Borromean windows of AAAAB and its parts, in Gaussian wells

Particles move in the three-dimensional continuum at zero total momentum, with H = Σkᵢpᵢ² + gΣxᵢⱼ v(rᵢⱼ), p = −i∇ and v(r) = −exp(−r²). Here k = ħ²/2m is 1/5 for A and 1 for B, and x is 0.17 for AA and 1 for AB. Like particles are bosons. For AAA, AAB, AAAA, AAAB and AAAAB, numbered as written, bound the critical g above which H has negative spectrum. Which can be bound while none of their parts is?

Bounds are rounded outwards (lower ones down, upper ones up), which can only narrow a proved window. The table's ratios come from the printed bounds, and are also rounded outwards.

Counting nodes at zero energy shows that p² + gv first binds at g₀ ∈ [2.684, 2.6841]. So a pair binds at g₀(kᵢ + kⱼ)/x, which is in [6.315, 6.316] for AA and [3.220, 3.221] for AB.
If the kinetic energy T is at least Σaᵢⱼpᵢⱼ², with each pᵢⱼ conjugate to rᵢⱼ, then H ≥ 0 for g ≤ g₀ min(a/x). The naive shares (kᵢ + kⱼ)/(number of bodies − 1) drop each pair's overall motion, and Hall and Post's (kᵢ + kⱼ)(mᵢ + mⱼ)/Σm do not. Better still, take a simplex with squared edges Dᵢⱼ, put (Dⱼₗ − Dᵢₗ)/2Dᵢⱼ of each spectator's pₗ into pᵢⱼ, match T whenever pᵢ = −pⱼ and the rest vanish, and tune D until a is nearly proportional to x. Shares and their equations are exact rationals, used unrounded, and decimals of a/x are rounded down. In the other direction, a trial state has negative energy above g = ⟨T⟩/⟨−Σxv⟩.

AAA. For AA, the naive a/x = 20/17 gives 3.157, and Hall and Post's 1.568 gives 4.208. A Gaussian with ⟨r²⟩ ≈ 3.00 has ⟨T⟩ ≤ 0.6001 and ⟨Σxv⟩ ≤ −0.09815, so its energy is negative from g = 6.115.

AAB. For AA and AB, the naive a/x = (20/17, 3/5) gives 1.610, and Hall and Post's (2.139, 0.6545) gives 1.756. Edges D₁₂ = 24 and D₁₃ = 31 give p₁₂ = (p₁ − p₂)/2 and p₁₃ = (p₁ − p₃)/2 + (7/62)p₂. Matching needs
a₁₂ + 0.2997 a₁₃ ≈ 0.4
(1/4) a₁₂ + 1.3757 a₁₃ ≈ 1.2
so T = 0.14656 p₁₂² + 0.84568 (p₁₃² + p₂₃²). Now a/x ≥ (0.8621, 0.8456), and nothing binds up to 2.269. A Gaussian with ⟨r²⟩ ≈ (2.43, 3.07) has ⟨T⟩ ≤ 1.376 and ⟨Σxv⟩ ≤ −0.4160, so its energy is negative from g = 3.308.

AAAA. For AA, the naive a/x = 0.7843 gives 2.105, and Hall and Post's 20/17 gives 3.157. A Gaussian with ⟨r²⟩ ≈ 3.00 has ⟨T⟩ ≤ 0.9001 and ⟨Σxv⟩ ≤ −0.1963, so its energy is negative from g = 4.586.

AAAB. For AA and AB, the naive a/x = (0.7843, 2/5) gives 1.073, and Hall and Post's (25/17, 9/20) gives 1.207. Edges D₁₂ = 23 and D₁₄ = 28 give p₁₂ = (p₁ − p₂)/2 and p₁₄ = (p₁ − p₄)/2 + (5/56)(p₂ + p₃). Matching needs
(3/2) a₁₂ + 0.3374 a₁₄ ≈ 0.4
(1/2) a₁₂ + 1.6945 a₁₄ ≈ 1.2
so T ≈ 0.1150 (p₁₂² + p₁₃² + p₂₃²) + 0.6742 (p₁₄² + p₂₄² + p₃₄²). Now a/x ≥ (0.6766, 0.6742), and nothing binds up to 1.809. A Gaussian with ⟨r²⟩ ≈ (2.58, 3.10) has ⟨T⟩ ≤ 1.771 and ⟨Σxv⟩ ≤ −0.6730, so its energy is negative from g = 2.632.

AAAAB. For AA and AB, the naive a/x = (10/17, 3/10) gives 0.805, and Hall and Post's (1.120, 12/35) gives 0.920. Edges D₁₂ = 23 and D₁₅ = 27 give p₁₂ = (p₁ − p₂)/2 and p₁₅ = (p₁ − p₅)/2 + (2/27)(p₂ + p₃ + p₄). Matching needs
2 a₁₂ + (529/1458) a₁₅ = 2/5
(3/4) a₁₂ + (1933/972) a₁₅ = 6/5
so T = (100/1029) (p₁₂² + p₁₃² + p₁₄² + p₂₃² + p₂₄² + p₃₄²) + (972/1715) (p₁₅² + p₂₅² + p₃₅² + p₄₅²). Now a/x ≥ (0.5716, 0.5667), and nothing binds up to 1.521. A Gaussian with ⟨r²⟩ ≈ (2.68, 3.10) has ⟨T⟩ ≤ 2.134 and ⟨Σxv⟩ ≤ −0.9632, so its energy is negative from g = 2.216.

Sums of correlated Gaussians (their number and time in brackets) give upper bounds. The last column is the critical g relative to the g at which one of the cluster's pairs first binds, so it is at most 1.
cluster | critical g ≥ | ≤, small basis | ≤, large basis | ratio
AAA | 4.208 | 5.018 (8, 0.2 s) | 5.014 (32, 2.0 s) | [0.666, 0.794]
AAB | 2.269 | 2.707 (8, 0.2 s) | 2.699 (32, 1.0 s) | [0.704, 0.839]
AAAA | 3.157 | 3.990 (6, 0.5 s) | 3.985 (28, 13 s) | [0.499, 0.632]
AAAB | 1.809 | 2.280 (6, 0.3 s) | 2.271 (28, 3.5 s) | [0.561, 0.706]
AAAAB | 1.521 | 1.970 (6, 1.4 s) | 1.966 (28, 28 s) | [0.472, 0.611]
AAA is bound with no bound part for 5.014 < g ≤ 6.315. AAB is bound with no bound part for 2.699 < g ≤ 3.220. AAAA is bound with no bound part for 3.985 < g ≤ 4.208. AAAB has negative spectrum before any pair does, but AAB is only excluded up to 2.269, so which of them binds first is undecided. AAAAB has negative spectrum before any pair does, but AAAB is only excluded up to 1.809, so which of them binds first is undecided.